A one-dimensional cluster A₂BC with contact forces

The real line holds two bosons A of mass 5, one particle B of mass 9 and one particle C of mass 9. H = Σpᵢ²/2mᵢ + Σgᵢⱼδ(xᵢ − xⱼ) over six pairs (ħ = 1), where g(AA) = 1, g(AB) = 0, g(AC) = −2 and g(BC) = −2. Is A₂BC stable, and where is the bottom E of its spectrum?

Decimal bounds, including those on the margin of stability, are rounded outwards (lower ones down, upper ones up). Percentages come from the printed bounds.

A pair of reduced mass μ has the cusp exp(−κ|x|), with κ = −μg: κ(AA) = −1 × 5/2 = −5/2, κ(AB) = 0 × 45/14 = 0, κ(AC) = 2 × 45/14 = 45/7 and κ(BC) = 2 × 9/2 = 9. So AC is bound at −½ × 45/7 × 2 = −45/7 and BC is bound at −½ × 9 × 2 = −9.

Hall–Post: the internal kinetic energy is the sum of the pairs' relative ones with weights (mᵢ + mⱼ)/28, and each weight divides that pair's energy. Dropping the AA repulsion leaves E ≥ −2 × (45/7)/(1/2) − 9/(9/14) = −278/7 ≥ −39.7143.

Barta: E is at least the least Hψ/ψ of any positive ψ. The product ψ of the six cusps cancels every δ, and decays in each gap at the rate a = Σκ of the pairs spanning it. With vᵢ = −∂ᵢ ln ψ/mᵢ, the six orderings up to reflection have
ordering | a | v | Hψ/ψ = −Σ½mv² | probability, rounded to sum to 1
AABC | 55/14, 90/7, 153/7 | −11/14, −25/14, −1, 17/7 | −605/392 − 3125/392 − 9/2 − 2601/98 = −7949/196 | 0.0781
AACB | 55/14, 90/7, 9 | −11/14, −25/14, 3/7, 1 | −605/392 − 3125/392 − 81/98 − 9/2 = −2909/196 | 0.1896
ABAC | 55/14, 181/14, 153/7 | −11/14, −1, −25/14, 17/7 | −605/392 − 9/2 − 3125/392 − 2601/98 = −7949/196 | 0.0777
ABCA | 55/14, 181/14, 55/14 | −11/14, −1, 1, 11/14 | −605/392 − 9/2 − 9/2 − 605/392 = −2369/196 | 0.4321
ACAB | 55/14, 181/14, 9 | −11/14, −1, 11/14, 1 | −605/392 − 9/2 − 605/392 − 9/2 = −2369/196 | 0.1886
BAAC | 9, 181/14, 153/7 | −1, −11/14, −25/14, 17/7 | −9/2 − 605/392 − 3125/392 − 2601/98 = −7949/196 | 0.0339
The least value, in AABC, ABAC and BAAC, proves E ≥ −7949/196 ≥ −40.5562. The probabilities go as 1/Πa, and averaging with their unrounded values gives E ≤ −2089/116 ≤ −18.0086.

The v need not be a gradient. Squaring ∂ᵢ + mᵢvᵢ proves E ≥ −max Σ½mv² whenever the separation speeds of two neighbours, before and after their exchange, add up to at least −2g: −2 for AA, 0 for AB, 4 for AC and 4 for BC. The optimum rounds to this, with v reversed and negated in mirror images.
ordering | v | Σ½mv²
AABC | −0.36, −1.36, −0.76, 1.73 | 21.01525
AACB | −0.87, −1.87, 0, 1.51 | 20.89495
ABAC | −0.6, −0.7, −1.3, 1.74 | 20.9542
ABCA | −1.2, −1.16, 0.84, 1.8 | 20.9304
ACAB | −1.71, −0.91, 1.22, 1.18 | 21.0235
BAAC | −0.6, −0.5, −1.5, 1.7 | 20.875
In ABCA, for instance, AB has 0.04 − 0.04 = 0 with BACA, BC has 2 + 2 = 4 with ACBA and CA has 0.96 + 3.04 = 4 with ABAC. Hence E ≥ −21.0235.

For an upper bound, let the rate in a gap depend freely on the two groups that it separates: a = 5.9 for A–ABC, 10.8 for B–A₂C, 18.9 for C–A₂B, 13.2 for A₂–BC and 14.4 for AB–AC.
ordering | probability | v | Σ½mv² | contacts Σga
AABC | 0.1148 | −1.18, −1.46, −19/30, 2.1 | 30.46 | 5.9 − 37.8 = −31.9
AACB | 0.2010 | −1.18, −1.46, 4/15, 1.2 | 15.61 | 5.9 − 26.4 − 21.6 = −42.1
ABAC | 0.1053 | −1.18, −17/18, −0.9, 2.1 | 29.36 | −37.8
ABCA | 0.3372 | −1.18, −17/18, 17/18, 1.18 | 14.99 | −28.8 − 11.8 = −40.6
ACAB | 0.1842 | −1.18, −17/18, 0.72, 1.2 | 15.27 | −11.8 − 28.8 = −40.6
BAAC | 0.0575 | −1.2, −0.72, −0.9, 2.1 | 29.65 | 14.4 − 37.8 = −23.4
The unrounded entries give E ≤ −19.3197, and sums of 3, 8 and 24 such functions, with identical particles told apart and then symmetrized, give −19.6175, −19.7842 and −19.8396 (1.4 s).

Against E ≤ −19.8396, relative gaps are 100% for Hall–Post, 104% for Barta and 5.6% for the unrounded v, whose bound is −20.9505 (20 ms). Dropping the AA repulsion lowers that to −23.556. Uncertified, the optimum's multipliers (and the trial state) give probability 0.266 (0.314) to ABCA, 0.185 (0.197) to AACB and 0.151 (0.173) to ACAB, the trial state's three likeliest orderings, while ⟨δ⟩ is 1.76 (2.41) for AA, 3.46 (3.94) for AB, 6.20 (5.87) for AC and 9.43 (9.28) for BC.

The same bound on the fragments gives thresholds of at least −16.1675 for A + ABC, at least −10.9290 for B + A₂C, −9 for A₂ + BC, −45/7 for AB + AC and 0 for C + A₂B. So A₂BC is stable, by at least 3.6721, or about 19% of |E|.